A Jastrow factor for the transverse-field Ising model on a graph of eight sites and eight bonds

Each site has a spin ½ with Pauli matrices X, Y, Z, and a string is a product of these. Enclose the lowest eigenvalue E₀ of
  (a) H = −3Z₁Z₂ − 3Z₂Z₃ − 3Z₃Z₄ − 3Z₃Z₅ − 3Z₄Z₆ − 3Z₅Z₆ − 3Z₆Z₇ − 3Z₇Z₈ − 2X₁ − 2X₂ − 2X₃ − 2X₄ − 2X₅ − 2X₆ − 2X₇ − 2X₈
  (b) H = 2Z₁Z₂ + Z₂Z₃ + 2Z₃Z₄ + 2Z₃Z₅ + 2Z₄Z₆ + 2Z₅Z₆ + Z₆Z₇ + 2Z₇Z₈ − 2X₁ − 2X₂ − 2X₃ − 4X₄ − 4X₅ − 2X₆ − 2X₇ − 2X₈

Bounds are rounded outwards (lower ones down, upper ones up). Percentages come from the rounded numbers as printed.

(a) Call a bond broken if its ZZ term is positive, and let ψ be the product of a factor x for each broken bond. No off-diagonal element of H is positive, so the least value of Hψ/ψ is a lower bound (Barta). Flipping a spin multiplies ψ by x for each of its bonds that breaks, and by 1/x for each that heals. Divide the size of each ZZ coupling into shares for its first and second site. Then Hψ/ψ is a sum over sites of a field term, the coefficient of X times those factors, and a bond term, the shares of the broken bonds minus those of the others. Each site can be minimized separately. Take
bond | x | shares of its two sites
1–2 | 2/5 | 7/4, 5/4
2–3 | 2/3 | 9/4, 3/4
3–4 | 3/5 | 7/4, 5/4
3–5 | 3/5 | 7/4, 5/4
4–6 | 3/5 | 5/4, 7/4
5–6 | 3/5 | 5/4, 7/4
6–7 | 2/3 | 3/4, 9/4
7–8 | 2/5 | 5/4, 7/4
Each line names a site's bonds, and gives its field term plus its bond term for every pattern, in binary order with 1 for broken (00, 01, 10, 11 for two bonds):
  sites 1 (1–2) and 8 (7–8), x = (2/5), shares (7/4): −4/5 − 7/4, −5 + 7/4; least −13/4
  site 2 (1–2, 2–3), x = (2/5, 2/3), shares (5/4, 9/4): −8/15 − 7/2, −6/5 + 1, −10/3 − 1, −15/2 + 7/2; least −13/3
  site 3 (2–3, 3–4, 3–5), x = (2/3, 3/5, 3/5), shares (3/4, 7/4, 7/4): −12/25 − 17/4, −4/3 − 3/4, −4/3 − 3/4, −100/27 + 11/4, −27/25 − 11/4, −3 + 3/4, −3 + 3/4, −25/3 + 17/4; least −473/100
  sites 4 (3–4, 4–6) and 5 (3–5, 5–6), x = (3/5, 3/5), shares (5/4, 5/4): −18/25 − 5/2, −2, −2, −50/9 + 5/2; least −161/50
  site 6 (4–6, 5–6, 6–7), x = (3/5, 3/5, 2/3), shares (7/4, 7/4, 3/4): −12/25 − 17/4, −27/25 − 11/4, −4/3 − 3/4, −3 + 3/4, −4/3 − 3/4, −3 + 3/4, −100/27 + 11/4, −25/3 + 17/4; least −473/100
  site 7 (6–7, 7–8), x = (2/3, 2/5), shares (9/4, 5/4): −8/15 − 7/2, −10/3 − 1, −6/5 + 1, −15/2 + 7/2; least −13/3
So E₀ ≥ −13/4 − 13/3 − 473/100 − 161/50 − 161/50 − 473/100 − 13/3 − 13/4 = −466/15 ≥ −31.0667.

For an upper bound, take these blocks side by side (unnormalized, with Z = 1 on ↑):
  6|↑↑⟩ + |↑↓⟩ + 2|↓↑⟩ + |↓↓⟩ on sites 1 and 2, with ⟨X₁⟩ = 13/21, ⟨X₂⟩ = 8/21, ⟨Z₂⟩ = 19/21, ⟨Z₁Z₂⟩ = 16/21
  7|↑↑⟩ + |↑↓⟩ + |↓↑⟩ on sites 3 and 4, with ⟨X₃⟩ = ⟨X₄⟩ = 14/51, ⟨Z₃⟩ = ⟨Z₄⟩ = 49/51, ⟨Z₃Z₄⟩ = 47/51
  7|↑↑⟩ + |↑↓⟩ + |↓↑⟩ on sites 5 and 6, with ⟨X₅⟩ = ⟨X₆⟩ = 14/51, ⟨Z₅⟩ = ⟨Z₆⟩ = 49/51, ⟨Z₅Z₆⟩ = 47/51
  6|↑↑⟩ + 2|↑↓⟩ + |↓↑⟩ + |↓↓⟩ on sites 7 and 8, with ⟨X₇⟩ = 8/21, ⟨Z₇⟩ = 19/21, ⟨X₈⟩ = 13/21, ⟨Z₇Z₈⟩ = 16/21
A term's mean is the product of its parts' means in the blocks. This gives ⟨H⟩ = −3·(16/21) − 3·(19/21)·(49/51) − 3·(47/51) − 3·(49/51)·(49/51) − 3·(49/51)·(49/51) − 3·(47/51) − 3·(49/51)·(19/21) − 3·(16/21) − 2·(13/21) − 2·(8/21) − 2·(14/51) − 2·(14/51) − 2·(14/51) − 2·(14/51) − 2·(8/21) − 2·(13/21) ≤ −27.0512.

Hence −31.0667 ≤ E₀ ≤ −27.0512, a gap of 15% of the trial energy's depth below the spectrum's mean (at 0). Numerically (uncertified) E₀ ≈ −27.1745, so the lower bound has 97% of the slack.

(b) Take
bond | x | shares of its two sites
1–2 | 3/5 | 1, 1
2–3 | 7/8 | 1/2, 1/2
3–4 | 3/4 | 3/4, 5/4
3–5 | 3/4 | 1/2, 3/2
4–6 | 3/4 | 5/4, 3/4
5–6 | 3/4 | 3/2, 1/2
6–7 | 7/8 | 1/2, 1/2
7–8 | 3/5 | 1, 1
The site terms are
  sites 1 (1–2) and 8 (7–8), x = (3/5), shares (1): −6/5 − 1, −10/3 + 1; least −7/3
  site 2 (1–2, 2–3), x = (3/5, 7/8), shares (1, 1/2): −21/20 − 3/2, −48/35 − 1/2, −35/12 + 1/2, −80/21 + 3/2; least −51/20
  site 3 (2–3, 3–4, 3–5), x = (7/8, 3/4, 3/4), shares (1/2, 3/4, 1/2): −63/64 − 7/4, −7/4 − 3/4, −7/4 − 1/4, −28/9 + 3/4, −9/7 − 3/4, −16/7 + 1/4, −16/7 + 3/4, −256/63 + 7/4; least −175/64
  site 4 (3–4, 4–6), x = (3/4, 3/4), shares (5/4, 5/4): −9/4 − 5/2, −4, −4, −64/9 + 5/2; least −19/4
  site 5 (3–5, 5–6), x = (3/4, 3/4), shares (3/2, 3/2): −9/4 − 3, −4, −4, −64/9 + 3; least −21/4
  site 6 (4–6, 5–6, 6–7), x = (3/4, 3/4, 7/8), shares (3/4, 1/2, 1/2): −63/64 − 7/4, −9/7 − 3/4, −7/4 − 3/4, −16/7 + 1/4, −7/4 − 1/4, −16/7 + 3/4, −28/9 + 3/4, −256/63 + 7/4; least −175/64
  site 7 (6–7, 7–8), x = (7/8, 3/5), shares (1/2, 1): −21/20 − 3/2, −35/12 + 1/2, −48/35 − 1/2, −80/21 + 3/2; least −51/20
So E₀ ≥ −7/3 − 51/20 − 175/64 − 19/4 − 21/4 − 175/64 − 51/20 − 7/3 ≥ −25.2355.

For an upper bound, take these blocks side by side:
  |↑↑⟩ + 2|↑↓⟩ + |↓↑⟩ + |↓↓⟩ on sites 1 and 2, with ⟨X₁⟩ = ⟨X₂⟩ = 6/7, ⟨Z₂⟩ = ⟨Z₁Z₂⟩ = −3/7
  2|↑↑⟩ + 4|↑↓⟩ + |↓↑⟩ + |↓↓⟩ on sites 3 and 4, with ⟨X₃⟩ = 6/11, ⟨Z₃⟩ = ⟨X₄⟩ = 9/11, ⟨Z₄⟩ = ⟨Z₃Z₄⟩ = −6/11
  2|↑↑⟩ + |↑↓⟩ + 4|↓↑⟩ + |↓↓⟩ on sites 5 and 6, with ⟨X₅⟩ = ⟨Z₆⟩ = 9/11, ⟨Z₅⟩ = ⟨Z₅Z₆⟩ = −6/11, ⟨X₆⟩ = 6/11
  |↑↑⟩ + |↑↓⟩ + 2|↓↑⟩ + |↓↓⟩ on sites 7 and 8, with ⟨X₇⟩ = ⟨X₈⟩ = 6/7, ⟨Z₇⟩ = ⟨Z₇Z₈⟩ = −3/7
This gives ⟨H⟩ = 2·(−3/7) + (−3/7)·(9/11) + 2·(−6/11) + 2·(9/11)·(−6/11) + 2·(−6/11)·(9/11) + 2·(−6/11) + (9/11)·(−3/7) + 2·(−3/7) − 2·(6/7) − 2·(6/7) − 2·(6/11) − 4·(9/11) − 4·(9/11) − 2·(6/11) − 2·(6/7) − 2·(6/7) = −2658/121 ≤ −21.9669.

Hence −25.2355 ≤ E₀ ≤ −21.9669, a gap of 15% of the trial energy's depth below the spectrum's mean (at 0). Numerically E₀ ≈ −22.8244, so the lower bound has 74% of the slack.